Orientation of trifluorosilane in 150 kV/cm

Treat trifluorosilane (SMILES F[SiH](F)F) as a rigid symmetric top with B = 6.884 GHz. A static field of 150 kV/cm acts on its dipole of 1.63 D (B3LYP/def2-SVPD). The coupling is 0.5034 GHz per D·kV/cm. In units of B, rounded, with constants dropped and nuclear spin ignored,

H = J² − 17.9 cos θ,

where θ is the angle between axis and field. The angular momentum J has projection M = 0 on the field and K = 1 on the axis. Bound the lowest energy E in this sector, and its ⟨cos θ⟩. All claims are about this model, not about experiment.

Bounds, including derived ones and the tabulated min U and max U, are rounded outwards (lower ones down, upper ones up). Slacks come from the printed numbers.

Put c = cos θ and write the state's θ dependence as (1 − c²)^(1/2)f(c). Then H takes f to −(1 − c²)f″ + 4cf′ + (2 − 17.9c)f. Dropping the derivatives gives E ≥ −15.90, from c = 1. The field-free state f = 1 has ⟨c⟩ = 0 and ⟨c²⟩ = 0.2, so E ≤ 2.000.

For f = exp(∫W dc) the local energy is

U = 2 − 17.9c + 4cW − (1 − c²)(W′ + W²),

and Barta's inequalities put E between its least and greatest values on [−1, 1]. The least is concave in W, so finding a good polynomial W is a convex problem.

W = 2.5 gives U = −4.25 − 7.9c + 6.25c², with minimum −6.746 at c = 0.63.

W = 2.879 − 0.52c gives U ≈ −5.76864 − 3.38984c + 5.41824c² − 2.99416c³ + 0.2704c⁴, with minima −6.4677 at c = 0.53 and −6.4640 at c = 1.

W = 3.0365 − 0.8887c + 0.2269c² gives U ≈ −6.331632 − 0.810725c + 2.609081c² − 3.632383c³ + 2.116268c⁴ − 0.403292c⁵ + 0.051484c⁶, with minima −6.42203 at c = 0.32 and −6.42201 at c = 0.8.

In the table, Ritz's upper bound uses a polynomial f of one degree more than W. Degree 25 gives E ≤ −6.41476682, which is 8.41 below the field-free state's energy. Slack is the distance from min U up to that bound, relative to 8.41. The moments are those of the dual optimum, an uncertified distribution on the lowest points of U.

degree of W | min U | slack | max U | Ritz | ⟨c⟩ | ⟨c²⟩ | time
0 | −6.75 | 4.0% | 10 | −4.2 | 0.672 | 0.452 | 30 ms
1 | −6.468 | 0.63% | 7 | −6.03 | 0.667 | 0.487 | 40 ms
2 | −6.4221 | 0.087% | 3.3 | −6.378 | 0.666 | 0.492 | 70 ms
3 | −6.4167 | 0.023% | 1.4 | −6.4129 | 0.667 | 0.492 | 100 ms
5 | −6.41492 | 0.0018% | −1.5 | −6.41476595 | 0.667 | 0.493 | 200 ms
7 | −6.414786 | 0.00023% | −3.5 | −6.41476682 | 0.667 | 0.493 | 300 ms
10 | −6.4147682 | 1.6×10⁻⁵% | −5.2 | −6.41476682 | 0.667 | 0.493 | 400 ms

The state of degree 25 has ⟨c⟩ = 0.667 and ⟨c²⟩ = 0.493. Altogether −6.4147682 ≤ E ≤ −6.41476682, or about −44.16 GHz for trifluorosilane. Barta's lower bound is closer than Ritz's upper one at degree 0, 1 and 2. The constant W = 17.9/4 would make U flat, and the bound exact, if the cos²θ coupling were W² ≈ 20.0 in place of 0.

E is concave in the coupling x = 17.9 of cos θ, with slope −⟨cos θ⟩. Lower bounds on either side (each from its own W), with the Ritz bound at x (rounded up), therefore enclose the slope. W of degree 0 gives E ≥ −0.7 at x = 7.9 and E ≥ −13.9 at 27.9, so (−0.7 + 6.4)/10 ≤ ⟨cos θ⟩ ≤ (−6.4 + 13.9)/10, or 0.57 ≤ ⟨cos θ⟩ ≤ 0.75. W of degree 1 gives E ≥ −4.52 at x = 14.9 and E ≥ −8.51 at 20.9, so (−4.52 + 6.41)/3 ≤ ⟨cos θ⟩ ≤ (−6.41 + 8.51)/3, or 0.630 ≤ ⟨cos θ⟩ ≤ 0.700. W of degree 10 gives E ≥ −6.4081024 at x = 17.89 and E ≥ −6.4214348 at 17.91, so (−6.4081024 + 6.4147668)/0.01 ≤ ⟨cos θ⟩ ≤ (−6.4147668 + 6.4214348)/0.01, or 0.66644 ≤ ⟨cos θ⟩ ≤ 0.66680. The mean dipole of trifluorosilane along the field is between 1.08629 and 1.08689 D.

Gaps and ratios use the printed bounds unless stated. Intermediate decimals and uncertified values are each rounded from full precision. The final lower bound is the table's at degree 10.